A donor in a parabolic wire and a transverse magnetic field

The confinement has ω_x = 0.5 and ω_z = 0.5, and B = 1 lies along z. In effective atomic units and without spin, H = ½(p + A)² + 0.125x² + 0.125z² − 1/r, with A = (0, x, 0). Enclose E, the lowest level with even parity under (x, y) → (−x, −y) and even parity under z → −z, in the 3D continuum.

Bounds, including intermediate ones, are rounded outwards (lower ones down, upper ones up). Gaps and percentages come from the printed numbers.

Expanded, H = H₀ − 1/r with H₀ = ½p² + 0.625x² + 0.125z² + x p_y. Its normal modes have Ω⁴ − 1.25Ω² = 0, or Ω = 0 and 1.118; Ω = 0.5 along z. So its spectrum in the sector starts at E₀ ≈ 0.8090.

By the diamagnetic inequality, 0.39(p + A)² − 1/r ≥ −0.5/0.78. The rest of H is at least 0.278, so E ≥ −0.364. Giving 0.095p² to the attraction puts its level n = 1 at −0.5/0.19. Then H₀ − 0.095p² has Ω⁴ − 1.0125Ω² = 0, or Ω = 0 and 1.006; Ω = 0.45 along z, so it's at least 0.728. Together, E ≥ −1.904. From above, the trial function e^(−λr) with nℓ, m = 1s, 0 has ⟨H⟩ = 0.5λ² − λ + 0.75/λ², and λ = 1.5 gives E ≤ −0.041.

To prove E ≥ ε, show that H − ε has no negative eigenvalue. For a share t of the kinetic energy, write H − ε = [t(p² + λ²)/2 − 1/r] + W. The bracket is diagonal in the Sturmians, which are Coulomb functions with the common exponent λ and ⟨1/r⟩ = 1. Its entries are tλn − 1, with n = radial nodes + ℓ + 1, so only the first few are negative. If W ≥ 0, then W ≥ WP(PWP)⁻¹PW for any projector P (Aronszajn), and with P on a few Sturmians that leaves a finite matrix. For one function φ, with w = ⟨s, Wφ⟩ on each Sturmian s, the determinant changes sign, so that one negative eigenvalue is lifted, if ⟨φ, Wφ⟩ + Σw²/(tλn − 1) < 0. Sturmians left out of a table have w = 0.

Take t = 0.194, λ = 3.5 and ε = −0.48. Then H₀ − 0.097p² has Ω⁴ − 1.0075Ω² = 0, or Ω = 0 and 1.00374; Ω = 0.448888 along z, so it's at least 0.72631. That is at least ε + tλ²/2 = 0.70825, so W ≥ 0. For the single Sturmian φ with nℓ, m = 1s, 0,
  Wφ = [2.821/r − 5.645 + 0.625x² + 0.125z² + x p_y]φ.
The table has each operator's element between s and φ at λ = 1. By scaling, w is their sum with the weights −5.645/3.5 ≈ −1.61286, 0.625/3.5³ ≈ 0.0145773, 0.125/3.5³ ≈ 0.00291545 and 1/3.5 ≈ 0.285714, plus 2.821 for s = φ.
s (nℓ, m) | overlap | x² | z² | x p_y | w | tλn − 1 | w²/(tλn − 1)
1s, 0 | 1 | 1 | 1 | 0 | 1.2256 | −0.321 | −4.6794
2s, 0 | −√2/2 | −3√2/2 | −3√2/2 | 0 | 1.1034 | 0.358 | 3.4008
3s, 0 | 0 | √3 | √3 | 0 | 0.030298 | 1.037 | 8.85e-4
3d, 2 | 0 | 3/2 | 0 | 1/2 | 0.16472 | 1.037 | 0.026165
3d, 0 | 0 | −√6/2 | √6 | 0 | −0.010712 | 1.037 | 1.11e-4
3d, −2 | 0 | 3/2 | 0 | −1/2 | −0.12099 | 1.037 | 0.014116
4s, 0 | 0 | −1/2 | −1/2 | 0 | −0.0087464 | 1.716 | 4.46e-5
4d, 2 | 0 | −√6/4 | 0 | 0 | −0.0089267 | 1.716 | 4.64e-5
4d, 0 | 0 | 1/2 | −1 | 0 | 0.0043732 | 1.716 | 1.11e-5
4d, −2 | 0 | −√6/4 | 0 | 0 | −0.0089267 | 1.716 | 4.64e-5
The last column and ⟨φ, Wφ⟩ = 1.2256 add up to −0.012 < 0. That lifts the bracket's only negative entry, so E ≥ −0.48.

A mixture φ = Σ c·s does better, at t = 0.19, λ = 3 and ε = −0.35. Then H₀ − 0.095p² has Ω⁴ − 1.0125Ω² = 0, or Ω = 0 and 1.00623; Ω = 0.45 along z, so it's at least 0.72811. That covers ε + tλ²/2 = 0.505. With ⟨X⟩ for ⟨s, Xφ⟩ at λ = 3,
  w = ⟨s, Wφ⟩ = 2.43·n·c − 4.15⟨1⟩ + 0.625⟨x²⟩ + 0.125⟨z²⟩ + ⟨x p_y⟩.
s (nℓ, m) | c | ⟨1⟩ | ⟨x²⟩ | ⟨z²⟩ | ⟨x p_y⟩ | w | tλn − 1 | w²/(tλn − 1)
1s, 0 | 6 | 2.4714 | 0.37936 | 0.37936 | 0 | 4.608 | −0.43 | −49.38
2s, 0 | −2 | −2.74755 | −0.989923 | −0.989923 | 0 | 0.9399 | 0.14 | 6.310
3s, 0 | 0 | 0.8165 | 1.111 | 1.111 | 0 | −2.555 | 0.71 | 9.194
3d, 2 | 0 | 0 | 0.7262 | 0 | 1.471 | 1.925 | 0.71 | 5.219
3d, 0 | 0 | 0 | −0.5929 | 1.186 | 0 | −0.2223 | 0.71 | 0.070
3d, −2 | 0 | 0 | 0.7262 | 0 | −1.471 | −1.017 | 0.71 | 1.457
4s, 0 | 0 | 0 | −0.5825 | −0.5825 | 0 | −0.4369 | 1.28 | 0.15
4d, 2 | 0 | 0 | −0.5210 | 0 | −0.5774 | −0.9030 | 1.28 | 0.6370
4d, 0 | 0 | 0 | 0.4254 | −0.8508 | 0 | 0.1595 | 1.28 | 0.020
4d, −2 | 0 | 0 | −0.5210 | 0 | 0.5774 | 0.2518 | 1.28 | 0.050
5s, 0 | 0 | 0 | 0.11712 | 0.11712 | 0 | 0.08784 | 1.85 | 0.0042
5d, 2 | 0 | 0 | 0.1200 | 0 | 0 | 0.07500 | 1.85 | 0.0030
5d, 0 | 0 | 0 | −0.09799 | 0.1960 | 0 | −0.03674 | 1.85 | 7.3e-4
5d, −2 | 0 | 0 | 0.1200 | 0 | 0 | 0.07500 | 1.85 | 0.0030
Here Σ cw = 25.77 and the last column sums to −26.26. Their total is negative, so E ≥ −0.35.

Now P takes all Sturmians with n ≤ N. The upper bound is Rayleigh–Ritz's in the same shells, with its own λ, and both are checked in interval arithmetic.
N | functions | λ | t | lower | upper | gap/binding | seconds, given λ
1 | 1 | 3.5 | 0.194 | −0.48 | −0.04 | 0.44 | 0.02
2 | 2 | 3.5 | 0.165 | −0.283 | −0.08 | 0.20 | 0.02
3 | 6 | 3.5 | 0.157 | −0.224 | −0.176 | 0.048 | 0.02
5 | 19 | 3.5 | 0.1546 | −0.2036 | −0.1960 | 0.0075 | 0.03
7 | 44 | 3.5 | 0.1542 | −0.20101 | −0.19951 | 0.0015 | 0.05
10 | 110 | 3.5 | 0.154 | −0.20020 | −0.200001 | 2.0e-4 | 0.09
14 | 280 | 3 | 0.19 | −0.2000584 | −0.2000502 | 8.1e-6 | 0.3
17 | 489 | 4 | 0.11 | −0.20005203 | −0.20005146 | 5.6e-7 | 1
With E₀ ≈ 0.809016994, the binding energy obeys 1.00906845 ≤ E₀ − E ≤ 1.00906903, and relative gaps use its lower end. The earlier lower bounds fall short of the best upper one by 16% (diamagnetic inequality), 169% (shared kinetic energy), 28% (one-function projection) and 15% (mixture).

Perturbation theory from −1/2 adds 0.75 at first order, and −129/64 (ℓ = 0) and −43/32 (ℓ = 2) at second order. Its total, −3.11, is below the best lower bound by 288% of the binding energy.

Keeping only the lowest angular momenta, at N = 10 and the same λ, with t searched afresh:
max ℓ | its weight in ψ at N = 17 (uncertified) | lower | upper
0 | 0.9520 | −0.247 | −0.08
2 | 0.0450 | −0.2046 | −0.188
4 | 0.0027 | −0.2011 | −0.1985
6 | 2.4e-4 | −0.20040 | −0.19982

The best Ritz function's moments (uncertified), with the first trial's in brackets, are ⟨1/r⟩ ≈ 1.31 (1.50), ⟨x²⟩ ≈ 0.414 (0.444), ⟨y²⟩ ≈ 0.516 (0.444), ⟨z²⟩ ≈ 0.494 (0.444) and ⟨L_z⟩ ≈ 0.0451 (0).

Other levels, bounded the same way:
sector | level | lower | upper | level − E ≥ | ≤
even m, odd in z | 1 | 0.7570 | 0.7573 | 0.9570 | 0.9574
odd m, even in z | 1 | 0.3198 | 0.3203 | 0.5198 | 0.5204
odd m, odd in z | 1 | 0.9487 | 0.9493 | 1.1487 | 1.1494

The sector's lowest level of H + gz² is concave in g, and its slope is the mean ⟨z²⟩. So the chords between lower bounds at ±g and E ≤ −0.20005146 enclose that mean.
g | lower at g | lower at −g | mean ≥ | ≤
0.04 | −0.18091179 | −0.22058973 | 0.478 | 0.514
0.004 | −0.19808118 | −0.20203664 | 0.4925 | 0.4963
0.0004 | −0.19985433 | −0.20024986 | 0.4928 | 0.4960